The scattering parameter of the finite-range potential √r in two dimensions, |m| = 1, bounded by its Born series

In the continuum in two dimensions, H = −∇² + g v(r) (ħ = 1, mass ½), with v(r) = √r for r < 1 and v = 0 beyond. At zero energy and |m| = 1 the radial function R approaches r − a/r. How tightly do N Born terms confine a at g = 10 and g = −6.2, and what changes with |m| = 2?

Bounds are rounded outwards (lower ones down, upper ones up), as is the limit on the eigenvalues x, but coefficients in formulas go to the nearest. Percentages, except shares of μ, come from the printed numbers.

Expand R/r = Σ(−g)ⁿfₙ from the free solution f₀ = 1. Later orders are bounded and solve −fₙ₊₁″ − 3fₙ₊₁′/r = v fₙ with fₙ₊₁′(1) = −2fₙ₊₁(1). Then a = m₀g − m₁g² + m₂g³ − …, with mₙ = fₙ₊₁(1).

v f₀ = √r
f₁ = 1/5 − 4r^(5/2)/45
m₀ = 1/9 ≈ 0.1111111
v f₁ = √r/5 − 4r³/45
f₂ = 7/225 − 4r^(5/2)/225 + 4r⁵/1575
m₁ = 1/63 ≈ 0.01587302
v f₂ = 7√r/225 − 4r³/225 + 4r^(11/2)/1575
f₃ = 109/23625 − 28r^(5/2)/10125 + 4r⁵/7875 − 16r^(15/2)/448875
m₂ = 25/10773 ≈ 0.002320616
v f₃ = 109√r/23625 − 28r³/10125 + 4r^(11/2)/7875 − 16r⁸/448875
f₄ = 4567/6733125 − 436r^(5/2)/1063125 + 4r⁵/50625 − 16r^(15/2)/2244375 + 2r¹⁰/6733125
m₃ = 11/32319 ≈ 0.0003403571
m₄ = 983/19682271, m₅ = 1051/143399403, m₆ ≈ 1.075568×10⁻⁶

These are moments of a positive measure μ on the eigenvalues x of the Birman–Schwinger kernel K = √v (−∇²)⁻¹ √v, and a = ∫ g dμ/(1 + gx). Here Tr K = 1/5 = 0.2 and Tr K² = 1/45 ≈ 0.022222, which exceeds each x², so 0 < x < 1/6.7. For g > −6.7, Jensen's inequality for dμ shows that (g/9)/(1 + g/7) is below a for repulsion and above it for attraction. For x dμ it gives a ≤ g/9 − (g²/63)/(1 + 25g/171). For (1 − 6.7x)dμ, whose mean is (m₁ − 6.7m₂)/(m₀ − 6.7m₁) = 35/513, it gives a ≥ (171g/19495)/(1 + 35g/513) + (17956g/175455)/(1 + 10g/67). With m₀m₂ − m₁² = 4/678699, m₀m₃ − m₁m₂ = 2/2036097 and m₁m₃ − m₂² = 2/116057529, the two-point Gauss rule sharpens the first formula to (g/9 + g²/378)/(1 + g/6 + g²/342). Decimals are shown rounded, while these formulas, the Born sums and the bounds use unrounded ones. The tables use such rules for N moments, fixing nodes at the ends of the range as needed (Radau, Lobatto), and gaps are relative to a as found by direct integration.

At g = 10 the series diverges, its radius being below m₀/m₁ ≈ 7.000:
N | Born sum | lower | upper | gap
1 | 1.111 | 0.445 | 1.112 | 143%
2 | −0.4762 | 0.4575 | 0.4743 | 3.6%
3 | 1.844 | 0.4627 | 0.4664 | 0.80%
4 | −1.559 | 0.464897 | 0.46560 | 0.15%
5 | 3.435 | 0.464909 | 0.4649274 | 0.0040%
Direct integration (uncertified) gives 0.4649254, so the upper bound has 96% of the slack at N = 4. The hard sphere's a ≤ 1 beats the upper bound up to N = 1.

At g = −6.2 the sector has no bound state, since 6.2 < 6.7:
N | Born sum | lower | upper | gap
1 | −0.6889 | −9.24 | −0.68 | 115%
2 | −1.299 | −8.87 | −6.02 | 38%
3 | −1.852 | −8.60 | −7.20 | 19%
4 | −2.355 | −8.20 | −7.4268 | 10%
5 | −2.813 | −7.478 | −7.43080 | 0.64%
6 | −3.229 | −7.4333 | −7.4309954 | 0.031%
7 | −3.608 | −7.431024 | −7.430997541 | 0.00036%
Direct integration (uncertified) gives −7.430997592, so the four-term sum misses by 68% and the Gauss rule by 0.056%.

With |m| = 2, R approaches r² − a/r², R/r² = Σ(−g)ⁿfₙ, f₀ = 1 and −fₙ₊₁″ − 5fₙ₊₁′/r = v fₙ with fₙ₊₁′(1) = −4fₙ₊₁(1):
v f₀ = √r
f₁ = 1/10 − 4r^(5/2)/65
m₀ = 1/26 ≈ 0.03846154
v f₁ = √r/10 − 4r³/65
f₂ = 9/1300 − 2r^(5/2)/325 + 4r⁵/2925
m₁ = 1/468 ≈ 0.002136752
v f₂ = 9√r/1300 − 2r³/325 + 4r^(11/2)/2925
f₃ = 151/351000 − 9r^(5/2)/21125 + 2r⁵/14625 − 16r^(15/2)/1009125
m₂ = 35/279864 ≈ 0.0001250607
m₃ = 29/3918096
Now Tr K = 1/10 = 0.1 and Tr K² = 1/260 ≈ 0.0038462, so 0 < x < 1/16.1. For g > −16.1, (361g/45450)/(1 + 15g/494) + (9016g/295425)/(1 + 10g/161) ≤ a ≤ g/26 − (g²/468)/(1 + 35g/598). At g = 10 that is 0.24918 ≤ a ≤ 0.24983, around the integrated 0.2495443, a gap of 0.26% instead of 0.80%. The Gauss rule (g/26 + g²/1638)/(1 + g/14 + 3g²/4186) gives a ≥ 0.2495392. Numerically, the largest x is 1/16.84 instead of 1/6.814, and its share of μ 92% instead of 97%.